Temple and Schur bounds for Ni₅ as a 5-site fragment of the triangular lattice

All 5 sites are Ni²⁺ (s = 1). H = Σ J Sᵢ·Sⱼ over 5 bonds (model values, cm⁻¹):
J = 10 on 1–3, 1–4
J = 9 on 2–3, 3–4
J = 8 on 4–5
Bound E(S), the lowest energy of total spin S, and find the ground state's spin.

Bounds are rounded outwards (lower ones down, upper ones up), and the squared elements w and the terms of Schur's sum are rounded up. Errors and differences come from the printed numbers.

With S(…) summing spins, H is H₀ = 10 S₁·S₄ + 9 S(1,2,4)·S₃ plus V = S₁·S₃ + 8 S₄·S₅. If S(1,4), S(1,2,4) and S(1,2,3,4) have spins a, b and c, H₀ has Kambe's levels ε = 5 a(a+1) − 4.5 b(b+1) + 4.5 c(c+1) − 29. Piece by piece,
  S₁·S₃ ≥ −1×(1 + 1) = −2
  8 S₄·S₅ ≥ −8×1×(1 + 1) = −16
So V ≥ −2 − 16 = −18.

By Weyl, a sector's nth level is at least its nth ε − 18; ρ is this bound for n = 2. Its first Kambe state has ⟨H⟩ = η ≥ E, where each bond of V adds J × projection factors × the dot product of the groups it joins. V's squared elements w to other states follow from 6j symbols, and only nonzero ones are listed. Temple gives E ≥ η − Σw/(ρ − η) if η < ρ. The Schur complement gives E ≥ L if L < ρ and Σ w/(ε − 18 − L) ≤ η − L.

S = 0, 6 multiplets: (a, b, c) = (1, 2, 1) at ε = −37, (0, 1, 1) at −29, (1, 1, 1) at −19, (2, 2, 1) at −17, …
  η = −37 + 1×(1/4)×(−3) + 8×(3/8)×(−2) = −43.75, and ρ = −47.
  To (0, 1, 1) at −29: w = (1 + 8)²×5/9 = 45
  To (1, 1, 1) at −19: w = (1 − 8)²×5/48 < 5.105
  To (2, 2, 1) at −17: w = (1 − 8)²×3/16 = 9.1875
  To (2, 1, 1) at 1: w = (1 + 8)²×1/144 = 0.5625
  Temple fails, as η ≥ ρ.
  Schur: L = −52.63 works, as 45/5.63 + 5.105/15.63 + 9.1875/17.63 + 0.5625/35.63 ≤ 7.993 + 0.327 + 0.522 + 0.016 = 8.858 ≤ 8.88.

S = 1, 15 multiplets: (a, b, c) = (0, 1, 0) at ε = −38, (1, 2, 1) at −37, (0, 1, 1) at −29, (1, 1, 0) at −28, …
  η = −38 + 0 + 0 = −38, and ρ = −55.
  To (1, 2, 1) at −37: w = 8²×20/27 < 47.41
  To (1, 1, 0) at −28: w < 1.334
  To (1, 1, 1) at −19: w = 8²×4/9 < 28.45
  To (1, 0, 1) at −10: w = 8²×4/27 < 9.482
  Temple fails, as η ≥ ρ.
  Schur: L = −57.66 works, as 47.41/2.66 + 1.334/11.66 + 28.45/20.66 + 9.482/29.66 ≤ 17.824 + 0.115 + 1.378 + 0.32 = 19.637 ≤ 19.66. Weyl's −56 is better.

S = 2, 15 multiplets: (a, b, c) = (1, 2, 1) at ε = −37, (0, 1, 1) at −29, (2, 3, 2) at −26, (1, 1, 1) at −19, …
  η = −37 + 1×(1/4)×(−3) + 8×(3/8) = −34.75, and ρ = −47.
  To (0, 1, 1) at −29: w = (2×1 − 8)²×5/36 = 5
  To (2, 3, 2) at −26: w = 8²×63/100 = 40.32
  To (1, 1, 1) at −19: w = (2×1 + 8)²×5/192 < 2.605
  To (1, 2, 2) at −19: w = 8²×27/320 = 5.4
  To (2, 2, 1) at −17: w = (2×1 + 8)²×3/64 = 4.6875
  To (0, 1, 2) at −11: w = 8²×1/60 < 1.067
  To (1, 1, 2) at −1: w = 8²×1/320 = 0.2
  To (2, 1, 1) at 1: w = (2×1 − 8)²×1/576 = 0.0625
  To (2, 2, 2) at 1: w = 8²×9/320 = 1.8
  To (2, 1, 2) at 19: w = 8²×1/4800 < 0.01334
  Temple fails, as η ≥ ρ.
  Schur: L = −48.45 works, as 5/1.45 + 40.32/4.45 + 2.605/11.45 + 5.4/11.45 + 4.6875/13.45 + 1.067/19.45 + 0.2/29.45 + 0.0625/31.45 + 1.8/31.45 + 0.01334/49.45 ≤ 3.449 + 9.061 + 0.228 + 0.472 + 0.349 + 0.055 + 0.007 + 0.002 + 0.058 + 0.001 = 13.682 ≤ 13.7.

S = 3, 10 multiplets: (a, b, c) = (2, 3, 2) at ε = −26, (1, 2, 2) at −19, (0, 1, 2) at −11, (1, 1, 2) at −1, …
  η = −26 + 1×(1/3)×(−4) + 8×(4/9)×2 = −182/9, between −20.223 and −20.222, and ρ = −37.
  To (1, 2, 2) at −19: w = (3×1 − 8)²×7/135 < 1.297
  To (2, 2, 2) at 1: w = (3×1 + 8)²×7/405 < 2.092
  To (2, 3, 3) at 1: w = 8²×80/567 < 9.03
  To (1, 2, 3) at 8: w = 8²×2/945 < 0.1355
  To (2, 2, 3) at 28: w = 8²×2/2835 < 0.04515
  Temple fails, as η ≥ ρ.
  Schur: L = −37.08 works, as 1.297/0.08 + 2.092/20.08 + 9.03/20.08 + 0.1355/27.08 + 0.04515/47.08 ≤ 16.213 + 0.105 + 0.45 + 0.006 + 0.001 = 16.775 ≤ 16.857.

Diagonalization certifies −46.967 ≤ E(0) ≤ −46.966. Errors from that upper end, relative to η − E ≈ −43.75 + 46.966 = 3.216, with Schur and Ritz keeping the lowest Kambe states exactly:
  Weyl: ≥ −55 (250%)
  1 state: ≥ −52.63 (176%), ≤ −43.75 (100%)
  2 states: ≥ −47.30 (10%), ≤ −46.34 (19%)
  3 states: ≥ −47.31 (11%), ≤ −46.36 (19%)
  5 states: ≥ −46.990 (0.75%), ≤ −46.907 (1.8%)
Schur's bound holds at every size, but need not rise with it.
Second-order perturbation theory, −43.75 − 45/8 − 5.105/18 − 9.1875/20 − 0.5625/38 ≈ −50.13, is too low by 98.4% of η − E.

For other spins Weyl gives E(4) ≥ −17 from (2, 3, 3), E(5) ≥ 19 from (2, 3, 4). That leaves S = 0, 1 and 2 open. With every sector diagonalized, E(1) ≤ −49.376 and any other spin has E ≥ −46.967, so 1 is lowest, by at least 2.409 cm⁻¹.